Classical Heisenberg spins on the hcp lattice, with J₁, J₁′, J₂, J₃ and J₄′

The infinite hcp lattice consists of the integer points (x, y, z) with x − y ≡ 0 mod 3 for even z and x − y ≡ 1 mod 3 for odd z, with metric R² = x² + xy + y² + 2z². Each site has a classical unit vector S in three dimensions, and H = Σ J Sᵢ·Sⱼ, counting each pair once, with couplings labelled by symmetry class.

class | R² | example | pairs per site
1 | 3 | (0,0,0) to (1,1,0), Δz = 0 | 3
1′ | 3 | (0,0,0) to (1,0,1), Δz = ±1 | 3
2 | 6 | (0,0,0) to (0,2,1) | 3
3 | 8 | (0,0,0) to (0,0,2) | 1
4′ | 9 | (0,0,0) to (3,0,0), Δz = 0 | 3

Bound the ground-state energy per site, E₀, for (J₁, J₁′, J₂, J₃, J₄′) = (6, 3, 3, 3, 1), (−4, 4, 3, 2, 1), (−4, 2, −2, 2, 1) and (8, 3, 2, 1, −1).

The Luttinger–Tisza method relaxes |S| = 1 on every site to ⟨|S|²⟩ = 1 on average. The energy is then a quadratic form in Fourier modes, so E₀ ≥ min λ(k), where λ is the lowest eigenvalue of Λ = ½ Σ J e^(ik·r), summed over the separations r from one sublattice to another. Here k·r = ux + vy + wz, and the sublattices are those of (0,0,0) and (1,0,1). The nonzero upper entries are
Λ₁₁ = Λ₂₂ = J₁(cos(2u−v) + cos(u+v) + cos(u−2v)) + J₃ cos 2w + J₄′(cos 3u + cos(3u−3v) + cos 3v)
Λ₁₂ = (1/2)J₁′(e^(i(u+w)) + e^(i(u−w)) + e^(i(−v+w)) + e^(i(−v−w)) + e^(i(−u+v+w)) + e^(i(−u+v−w))) + (1/2)J₂(e^(i(2u−2v+w)) + e^(i(2u−2v−w)) + e^(i(2v+w)) + e^(i(2v−w)) + e^(i(−2u+w)) + e^(i(−2u−w)))

Symmetric points of the zone, with some exact eigenvalues, are:
k₁ = (0°, 0°, 0°): 3J₁ − 3J₁′ − 3J₂ + J₃ + 3J₄′, 3J₁ + 3J₁′ + 3J₂ + J₃ + 3J₄′
k₂ = (0°, 0°, 90°): 3J₁ − J₃ + 3J₄′ (×2)
k₃ = (120°, 0°, 0°): (2J₃ + 6J₄′ − 3J₁)/2 (×2)
k₄ = (60°, −60°, 0°): J₁′ + J₃ − J₁ − 3J₂ − J₄′, 3J₂ + J₃ − J₁ − J₁′ − J₄′
k₅ = (120°, 0°, 90°): (6J₄′ − 3J₁ − 2J₃)/2 (×2)
k₆ = (120°, 60°, 90°): −J₁ − J₃ − J₄′ (×2)

For (6, 3, 3, 3, 1), in terms of each class's mean C = ⟨Sᵢ·Sⱼ⟩, the energy per site is E = 18C₁ + 9C₁′ + 9C₂ + 3C₃ + 3C₄′ ≥ −42. A squared sum of the spins a, b, c, … of a cluster is never negative, and averaging it over the cluster's symmetry images constrains these means. Brackets give the classes of its pairs.
On the triangle a (0,0,0), b (0,2,1), c (0,0,2) [ab, bc in class 2; ac in 3], L₁ = ⟨|a + b + c|²⟩ = 3 + 4C₂ + 2C₃ ≥ 0.
On the 6-site cluster a (1,0,−1), b (2,−1,0), c (0,0,0), d (3,0,0), e (1,1,0), f (1,0,1) [bc, bd, be, ce, de in 1; ab, ac, ae, bf, cf, ef in 1′; ad, df in 2; af in 3; cd in 4′], L₂ = ⟨|a + b + c + 2d + e + f|²⟩ = 9 + 14C₁ + 12C₁′ + 8C₂ + 2C₃ + 4C₄′ ≥ 0.
On a (1,0,−1), b (1,1,0), c (2,2,0), d (0,3,0), e (1,0,1) [bc, bd, cd in 1; ab, be in 1′; ae in 3; ac, ad, ce, de in a further class 4, with R² = 9], ⟨|b + c + d − a − e|²⟩ = 5 + 6C₁ − 4C₁′ + 2C₃ − 8C₄ ≥ 0. On a (1,0,−1), b (0,0,0), c (1,1,0), d (−1,2,0), e (0,3,0), f (1,0,1) [bc, bd, cd, ce, de in 1; ab, ac, bf, cf in 1′; ad, df in 2; af in 3; ae, ef in 4; be in 4′], ⟨|a + b + c + 2d + e + f|²⟩ = 9 + 16C₁ + 8C₁′ + 8C₂ + 2C₃ + 2C₄′ + 4C₄ ≥ 0. Adding these two with weights 1 and 2 cancels C₄ and leaves L₃ = 23 + 38C₁ + 12C₁′ + 16C₂ + 6C₃ + 4C₄′ ≥ 0. So E + 23/2 = (1/8)L₁ + (7/16)L₂ + (5/16)L₃ ≥ 0.
In floating point, λ = 6, 18, −3, −10, −9, −10 at the symmetric points. The least found is −23/2, at k = (120°, 60°, 60°).
Coplanar spins at azimuth k·r + φ on the site at r (one φ for each sublattice), with k = (180°, 0°, 120°), φ = (0°, 0°), all at polar angle 90° (as whenever none is given), have C = (−1/3, 1/6, −1/2, −1/2, −1/3) and E = −23/2. So E₀ = −23/2. Relative to the size of the upper bound, the gaps were 265% (bonds) and 0 (squares). The lower bound used only ⟨|S|²⟩ = 1, so it holds for every mode. The uniform mode has eigenvalue 42, so at magnetization M, E ≥ −23/2 + (107/2)M², and a field h ≥ 107, which adds −hM, saturates the spins.

For (−4, 4, 3, 2, 1), E = −12C₁ + 12C₁′ + 9C₂ + 2C₃ + 3C₄′ ≥ −38.
On (0,0,0), (3,0,0), (1,1,0) [ac, bc in 1; ab in 4′], ⟨|2c − a − b|²⟩ = 6 − 8C₁ + 2C₄′, so L₄ = 3 − 4C₁ + C₄′ ≥ 0.
On the sites of L₁, ⟨|a + 2b + c|²⟩ = 6 + 8C₂ + 2C₃, so L₅ = 3 + 4C₂ + C₃ ≥ 0. So E + 28 = 3L₄ + 2L₅ + 12(1 + C₁′) + (1 + C₂) ≥ 0.
Here λ = −28, −11, 11, 0, 7, 1 at the symmetric points. The least found is −28, at k₁.
Collinear spins with k = (0°, 0°, 0°), φ = (0°, 180°) have C = (1, −1, −1, 1, 1) and E = −28. So E₀ = −28. The gaps were 36% (bonds) and 0 (squares).

For (−4, 2, −2, 2, 1), E = −12C₁ + 6C₁′ − 6C₂ + 2C₃ + 3C₄′ ≥ −29.
On the sites of L₂, ⟨|a + b − c − 2d + 2e + f|²⟩ = 12 − 14C₁ + 8C₁′ − 8C₂ + 2C₃ + 4C₄′, so L₆ = 6 − 7C₁ + 4C₁′ − 4C₂ + C₃ + 2C₄′ ≥ 0. So E + 11 = (3/2)L₆ + (3/2)(1 − C₁) + (1/2)(1 + C₃) ≥ 0.
Here λ = −7, −11, 11, −3, 7, 1 at the symmetric points. The least found is −11, at k₂.
Coplanar spins with k = (0°, 0°, 90°), φ = (0°, 180°) have C = (1, 0, 0, −1, 1) and E = −11. So E₀ = −11. The gaps were 164% (bonds) and 0 (squares).

For (8, 3, 2, 1, −1), E = 24C₁ + 9C₁′ + 6C₂ + C₃ − 3C₄′ ≥ −43.
On (0,0,0), (1,1,0), (−1,2,0) [all pairs in class 1], ⟨|a + b + c|²⟩ = 3 + 6C₁, so L₇ = 1 + 2C₁ ≥ 0.
On a (1,0,−1), b (0,0,0), c (3,0,0), d (1,0,1) [ab, bd in 1′; ac, cd in 2; ad in 3; bc in 4′], ⟨|a − b + c + d|²⟩ = 4 − 4C₁′ + 4C₂ + 2C₃ − 2C₄′, so L₈ = 2 − 2C₁′ + 2C₂ + C₃ − C₄′ ≥ 0.
On the regular octahedron a (0,0,0), b (1,1,0), c (−1,2,0), d (1,0,1), e (−1,1,1), f (0,2,1) [ab, ac, bc, de, df, ef in 1; ad, ae, bd, bf, ce, cf in 1′; af, be, cd in 2], ⟨|a + b + c + d + e + f|²⟩ = 6 + 12C₁ + 12C₁′ + 6C₂, so L₉ = 1 + 2C₁ + 2C₁′ + C₂ ≥ 0. So E + 16 = 7L₇ + (1/2)L₈ + 5L₉ + (1/2)(1 + C₃) + (5/2)(1 − C₄′) ≥ 0.
Here λ = 7, 20, −14, −9, −16, −8 at the symmetric points. The least found is −16, at k₅.
Coplanar spins with k = (120°, 0°, 90°), φ = (0°, 0°) have C = (−1/2, 0, 0, −1, 1) and E = −16. So E₀ = −16. The gaps were 169% (bonds) and 0 (squares).